The first gap of the optical lattice −2 cos 2x

An atom on the infinite line has H = −d²/dx² + V with V = −2 cos 2x, of period π, in recoil units. Bound the gap between bands 1 and 2.

Bounds are rounded outwards (lower ones down, upper ones up). Percentages, and bounds on the gap for this V, come from the printed numbers.

V is even, so by Floquet theory gap n lies between the levels aₙ and bₙ that grow out of cos nx and sin nx. Here they are a₁ and b₁, of antiperiod π. Adding the amplitudes gives V ≥ v = −2.

a₁ is the lowest level among cos x, cos 3x, cos 5x, …, where
V cos x = −cos x − cos 3x
V cos 3x = −cos x − cos 5x
V cos 5x = −cos 3x − cos 7x
Twice the mean of f(H − E)g, for f and g up to cos 5x, is the matrix

  [−E, −1, 0]
  [−1, 9 − E, −1]
  [0, −1, 25 − E]

At E = −0.11 its pivots in Gaussian elimination (exact in sign) are 0.110, 0.0191 and −27.3. As one is negative, min–max gives a₁ < −0.11. On the omitted waves H − E ≥ q² + v − E, where q ≥ 7 is the wave number. So the Schur complement is at least the matrix minus Σ uuᵀ/(q² + v − E), with u each wave's column of couplings. For the lower bound take E = −0.111:

omitted | u | denominator
cos 7x | (0, 0, −1) | 49 − 2 + 0.111 = 47.111

The entries that change are
(3, 3): 25.111 − 1/47.111 ≈ 25.0898

The pivots become 0.111, 0.102 and 15.3. As none is negative, a₁ ≥ −0.111.

b₁ is the lowest level among sin x, sin 3x, sin 5x, …, where
V sin x = sin x − sin 3x
V sin 3x = −sin x − sin 5x
V sin 5x = −sin 3x − sin 7x
Up to sin 5x the matrix is

  [2 − E, −1, 0]
  [−1, 9 − E, −1]
  [0, −1, 25 − E]

At E = 1.86 its pivots are 0.140, −0.00286 and 373. As one is negative, b₁ < 1.86. For the lower bound take E = 1.859:

omitted | u | denominator
sin 7x | (0, 0, −1) | 49 − 2 − 1.859 = 45.141

The entries that change are
(3, 3): 23.141 − 1/45.141 ≈ 23.1188

The pivots become 0.141, 0.0488 and 2.63. As none is negative, b₁ ≥ 1.859.

So 1.969 ≤ b₁ − a₁ ≤ 1.971. With other numbers of waves in each sector:

waves | a₁ | b₁ | uncertainty/gap | time
1 | [−0.15, 0.01] | [1.80, 2.01] | 19% | 2 ms
2 | [−0.11029, −0.10977] | [1.85902, 1.85995] | 0.074% | 2 ms
3 | [−0.11024884, −0.11024842] | [1.85910803, 1.85910885] | 6.3×10⁻⁵% | 2 ms

The gap therefore lies in [1.96935645, 1.96935769]. Against b₁ ≈ 1.859108073 (from a more precise calculation), the upper bound from three waves, 1.859108845, is 0.000000772 too high and the lower one, 1.859108038, is 0.000000035 too low. Aronszajn's projection of V − v on the same waves leaves it 0.000000022 too low.

A band's Wannier function is centred on x = 0 if its two edges have the same parity, and on π/2 otherwise (Kohn, Zak). Certified with up to 24 waves, and rounded outwards:

band | bottom | top | centre
1 | a₀ ≥ −0.456 | a₁ ≤ −0.110 | 0
2 | b₁ ≥ 1.859 | b₂ ≤ 3.918 | 0
3 | a₂ ≥ 4.371 | a₃ ≤ 9.048 | 0

Changing one amplitude:

amplitude of cos 2x | a₁ − b₁
−0.5 | [−0.500, −0.499]
−1 | [−0.997, −0.996]
−2 | [−1.97, −1.96]
−4 | [−3.77, −3.76]